Exactly solvable pieces for the spin-1/2 Heisenberg model on the stacked kagome lattice, J = (1, 1/4)

Spins 1/2 sit on the infinite stacked kagome lattice (identical layers directly above each other). Its 3D cell has three sites (A1 to A3), and A2(0,1,0) is A2 shifted by (0,1,0) cells. Each cell's nine bonds form two symmetry classes:
class 1, J₁ = 1: A1–A2, A1–A2(0,1,0), A1–A3, A1–A3(−1,1,0), A2–A3, A2–A3(−1,0,0) (in a layer, making sheets)
class 2, J₂ = 1/4: A1–A1(0,0,1), A2–A2(0,0,1), A3–A3(0,0,1) (between layers, making chains)
H = Σ J Sᵢ·Sⱼ counts each bond once, with ħ = 1. Bound the ground-state energy per site, e.

Decimal bounds are rounded outwards (lower ones down, upper ones up). Gaps and percentages come from the printed numbers.

Let cₖ be the mean of ⟨S·S⟩ over class k. The classes have 2 and 1 bonds per site, so e = 2c₁ + (1/4)c₂. An operator inequality on a small piece, averaged over its symmetry copies, constrains c₁ and c₂ in any state. Minimizing e under such constraints gives a lower bound. A piece's sites are numbered as listed, and a sum of spins shares its letter with its quantum number.

Single bonds allow −3/4 ≤ c₁, c₂ ≤ 1/4, so e ≥ −27/16, with the optimum c = (−3/4, −3/4).

Stars.
(a) On the four-arm star {A1, A2, A3, A2(0,1,0), A3(−1,1,0)}, K = S₂+S₃+S₄+S₅ and T = S₁+K give S₁·K = (1/2)T(T+1) − (1/2)K(K+1) − 3/8, with minimum −3/2 at (K, T) = (2, 3/2) (next −1 at (1, 1/2), then 0 at (0, 1/2)). Its four bonds of class 1 give 4c₁ ≥ −3/2, which the last optimum's −3 violates.
(b) On the six-arm star {A1, A2, A3, A1(0,0,1), A1(0,0,−1), A2(0,1,0), A3(−1,1,0)}, K = S₂+…+S₇ and T = S₁+K give S₁·K = (1/2)T(T+1) − (1/2)K(K+1) − 3/8, with minimum −2 at (K, T) = (3, 5/2) (next −3/2 at (2, 3/2), then −1 at (1, 1/2)). Its bonds 1–2, 1–3, 1–6, 1–7 (class 1) and 1–4, 1–5 (class 2) give 4c₁ + 2c₂ ≥ −2, which the last optimum's −9/2 violates.
By (a) and (b), e = (3/8)(4c₁) + (1/8)(4c₁ + 2c₂) ≥ −9/16 − 1/4 = −13/16, now at c = (−3/8, −1/4).

Simplices.
(c) On the triangle {A1, A2, A3}, T = S₁+S₂+S₃ gives S₁·S₂ + S₁·S₃ + S₂·S₃ = (1/2)T(T+1) − 9/8, with minimum −3/4 at T = 1/2 (next 3/4 at 3/2). Its three bonds of class 1 give 3c₁ ≥ −3/4, which the last optimum's −9/8 violates.
By (b) and (c), e = (1/8)(4c₁ + 2c₂) + (1/2)(3c₁) ≥ −1/4 − 3/8 = −5/8, now at c = (−1/4, −1/2).

Complete multipartite pieces.
(d) On the square {A1, A2(0,0,1), A2, A1(0,0,1)} (opposite corners first), K = S₁+S₂, L = S₃+S₄ and T = K+L give K·L = (1/2)T(T+1) − (1/2)L(L+1) − (1/2)K(K+1), with minimum −2 at (K, L, T) = (1, 1, 0) (next −1 at (1, 1, 1)). Its bonds 1–3, 2–4 (class 1) and 1–4, 2–3 (class 2) give 2c₁ + 2c₂ ≥ −2, which the last optimum's −3/2 satisfies.
They gain nothing, as c = (−1/4, −1/2) still satisfies the one inequality kept for these pieces.

Pieces with weighted inner bonds.
(e) On the 7-site piece {A1, A1(0,0,1), A1(0,0,−1), A2, A3, A2(0,1,0), A3(−1,1,0)}, K = S₄+S₅, L = S₆+S₇, M = S₂+S₃+K+L and T = S₁+M give 2S₁·M + S₆·S₇ + S₄·S₅ = T(T+1) − M(M+1) + (1/2)L(L+1) + (1/2)K(K+1) − 9/4, with minimum −7/2 at (K, L, M, T) = (0, 0, 1, 1/2), (0, 1, 2, 3/2) and (1, 1, 3, 5/2) (next −5/2 at (0, 1, 1, 1/2) and (1, 1, 2, 3/2)), up to swapping like groups of sites. Its bonds 1–4, 1–5, 1–6, 1–7, 4–5, 6–7 (class 1) and 1–2, 1–3 (class 2), counted with their weights, give 10c₁ + 4c₂ ≥ −7/2, which the last optimum's −9/2 violates.
By (c) and (e), e = (11/24)(3c₁) + (1/16)(10c₁ + 4c₂) ≥ −11/32 − 7/32 = −9/16, now at c = (−1/4, −1/4).

Trial states give upper bounds.
Point the spins in a plane, with A1 at 0°, A2 at 120°, A3 at 240°, and turn them by 0°, 0° and 180° per cell along the three axes. Then c₁ = (1/4)cos 120° and c₂ = (1/4)cos 180°, so e ≤ −5/16 = −0.3125.
Put A3 down and A1 and A2 up, reversing with each step along the third axis. Then 4 of 6 and 3 of 3 bonds are antiparallel, so c = (−1/12, −1/4) and e ≤ −11/48 < −0.2291.
On each antiparallel bond of class 1, with i up and j down, now apply exp(−2iθ SˣᵢSʸⱼ), and write s = sin θ, u = cos θ. These gates commute, and a partner of spin S shortens a site's mean spin by u^(2S). Summing 2S over a site's partners gives m = 2 (A1, A2) and 4 (A3). With g = uᵐ⁻¹, a gated bond's ⟨S·S⟩ is multiplied by gᵢgⱼ + s(gᵢ + gⱼ), and any other's by u^(2S) for each partner that its ends don't share:
  c₁ = (1/12)u² − (1/6)u⁴ − (1/6)su − (1/6)su³
  c₂ = −(1/6)u⁴ − (1/12)u⁸
At s = 0.37, c ≈ (−0.15897, −0.17040) and e ≤ −0.3605.
Or isolate the bonds {A1, A2(0,1,0)}, {A2, A3} and {A1(0,0,1), A3(0,0,1)}, repeated by (1,0,0), (0,1,1) and (0,0,2). Rotation-averaged ground states make all other bonds vanish. So e ≤ (−3 × 3/4)/6 = −3/8 = −0.375.

Each row keeps the pieces above it, except in the last column. Gaps run from the exact fractions above to the −3/8 of the product of pieces, relative to its magnitude.
pieces added | inequalities kept for these pieces (the strongest for each left side) | e ≥ | gap | e ≥ from these and single bonds
single bonds | 4 | −1.6875 | 350% | −1.6875
stars | 6 | −0.8125 | 117% | −0.8125
simplices | 1 | −0.6250 | 67% | −0.6875
complete multipartite pieces | 1 | −0.6250 | 67% | −1.5625
pieces with weighted inner bonds | 8 | −0.5625 | 50% | −0.5625
The last column also rests on:
  6c₁ ≥ −3/2, from weights 1 (1–2, 1–3, 1–4, 1–5, 2–3, 4–5) on the bow tie {A1, A2, A3, A2(0,1,0), A3(−1,1,0)}
  for simplices, e = (1/4)c₂ + (2/3)(3c₁) ≥ −3/16 − 1/2 = −11/16
  for complete multipartite pieces, e = (7/4)c₁ + (1/8)(2c₁ + 2c₂) ≥ −21/16 − 1/4 = −25/16
  for pieces with weighted inner bonds, e = (11/48)(6c₁) + (1/16)(10c₁ + 4c₂) ≥ −11/32 − 7/32 = −9/16
Of the inequalities kept in all rows together, ten aren't printed above, as no bound in the table needs them.

So −0.5625 ≤ e ≤ −0.3750. The product of pieces, with c = (−3/16, 0), leaves slack 3/16 in (c) and 13/8 in (e). Multiplied by 11/24 and 1/16, that is 46% and 54% of the gap of 3/16. With e ≤ −3/8, single bonds and the lettered inequalities force −0.250 ≤ c₁ ≤ −0.113; c₂ ≥ −0.591.

Varying J₂ alone also uses:
  2c₂ ≥ −1, from equal weights on the two-arm star {A1, A1(0,0,1), A1(0,0,−1)}
The bound is then a broken line:
J₂ | optimal c | e ≥
0 to 4/5 | (−1/4, −1/4) | −1/2 − (1/4)J₂
4/5 to 2 | (−3/20, −1/2) | −3/10 − (1/2)J₂